Slowest relaxation of a stirred mixture of 3 species

N particles react by
2A ⇌ A + C, k = 4 forward, 6 back
2A ⇌ B + C, k = 6 forward, 27 back
A + B ⇌ A + C, k = 2 forward, 1 back
A + C ⇌ B + C, k = 3 forward, 9 back
B + C ⇌ 2C, k = 2 forward, 1 back
at rates k·nn′/N, or k·n(n − 1)/N for like reactants. Bound the master equation's least nonzero decay rate Δ, over all compositions, as N → ∞.

All bounds are rounded outwards (lower ones down, upper ones up). The percentage width comes from the printed bounds.

Write dp/dt = −Hp/N. Detailed balance holds at A:B:C = 3:1:2, so H is similar to a sum of positive terms hᵢⱼ, one for each pair of particles. Two particles: H = [[20,0,−6,−27,0], [0,2,−1,0,0], [−8,−2,10,−9,0], [−12,0,−3,38,−2], [0,0,0,−2,2]] on AA,AB,AC,BC,CC; and H = 0 on any other pair. So a pair term has norm at most 49.203.

Upper bounds. The fractions obey a′ = −16a² + 3ac + 63bc, b′ = 6a² − 2ab + 4ac − 38bc + c², c′ = 10a² + 2ab − 7ac − 25bc − c². Near an equilibrium, linear observables are eigenfunctions up to an error of order 1/√N, so each nonzero eigenvalue x of the linearized dynamics is at least Δ. Among the species present, its matrix is minus the Jacobian. For absent species it is instead minus the rate matrix of one such particle in that background, which counts as lost when a reaction leaves two of them. For example, by composition A:B:C,
0:1:0 has [[2,0,0], [0,0,0], [0,0,38]], x(x − 2)(x − 38) = 0, so Δ ≤ 2.
3:1:2 has [[45,−63,−36], [−21,41,11], [−24,22,25]]/3, x(x² − 37x + 174) = 0, so Δ ≤ (37 − √673)/2 ≤ 5.529.

Lower bounds. H² sums products of pair terms that coincide (≥ 0), share one particle (T) or are disjoint (R ≥ 0). If T + tR ≥ κH for n particles and some fixed t, averaging over the n-subsets of N particles gives T + tR(n − 3)/(N − 3) ≥ κH(N − 2)/(n − 2). For large N the left side is at most H², so Δ ≥ κ/(n − 2). For n = 3, κ is the least generalized eigenvalue away from the zero mode. On the class of connected states on which H acts:
AAA,AAB,AAC,ABB,ABC,ACC,BBC,BCC,CCC: H = [[60,0,−12,0,−27,0,0,0,0], [0,24,−2,0,−6,0,−54,0,0], [−24,−4,40,0,−9,−12,0,−54,0], [0,0,0,4,−1,0,0,0,0], [−36,−8,−6,−4,50,−4,−18,0,0], [0,0,−8,0,−4,22,0,−18,0], [0,−12,0,0,−3,0,76,−2,0], [0,0,−12,0,0,−6,−4,78,−6], [0,0,0,0,0,0,0,−4,6]], T = [[2544,240,−840,108,−1350,198,486,648,0], [240,496,−68,0,−174,48,−2268,162,0], [−1680,−136,1568,36,114,−204,594,−3132,162], [36,0,6,8,−42,4,0,0,0], [−1800,−232,76,−168,1666,−112,−1404,396,0], [264,64,−136,16,−112,342,144,−936,54], [108,−504,66,0,−234,24,2888,−228,12], [288,72,−696,0,132,−312,−456,3266,−264], [0,0,24,0,0,12,16,−176,36]], κ = −5.301
That proves nothing.

Lower bounds on Δ as n grows. Knabe's version uses only the n-particle gap ε and the pair term's norm, and the other columns are κ/(n − 2):
n | largest matrix | gap ε of H ≥ | Knabe (ε − 49.203)/(n − 2) | t = 0 | t = 1 | t = 100 | seconds
3 | 9 | 4.065 | none | fails (≈ −5.3) | fails (≈ −5.3) | fails (≈ −5.3) | 0.01
4 | 14 | 5.934 | none | fails (≈ −2.3) | fails (≈ −1.1) | 1.65 | 0.01
5 | 20 | 7.884 | none | fails (≈ −1.0) | 0.387 | 1.910 | 0.02
7 | 35 | 11.88 | none | 0.125 | 1.57 | 1.974 | 0.02
10 | 65 | 17.91 | none | 0.826 | 1.82 | 1.986 | 0.04
15 | 135 | 27.92 | none | 1.29 | 1.907 | 1.9919 | 0.1
25 | 350 | 47.93 | none | 1.64 | 1.951 | 1.9954 | 0.8

So 1.9954 ≤ Δ ≤ 2, a width of 0.23% of the upper bound. A worst state (uncertified) at n = 25, t = 100 has mean composition 4:96:≈0%, against 0:100:0% for the best equilibrium above.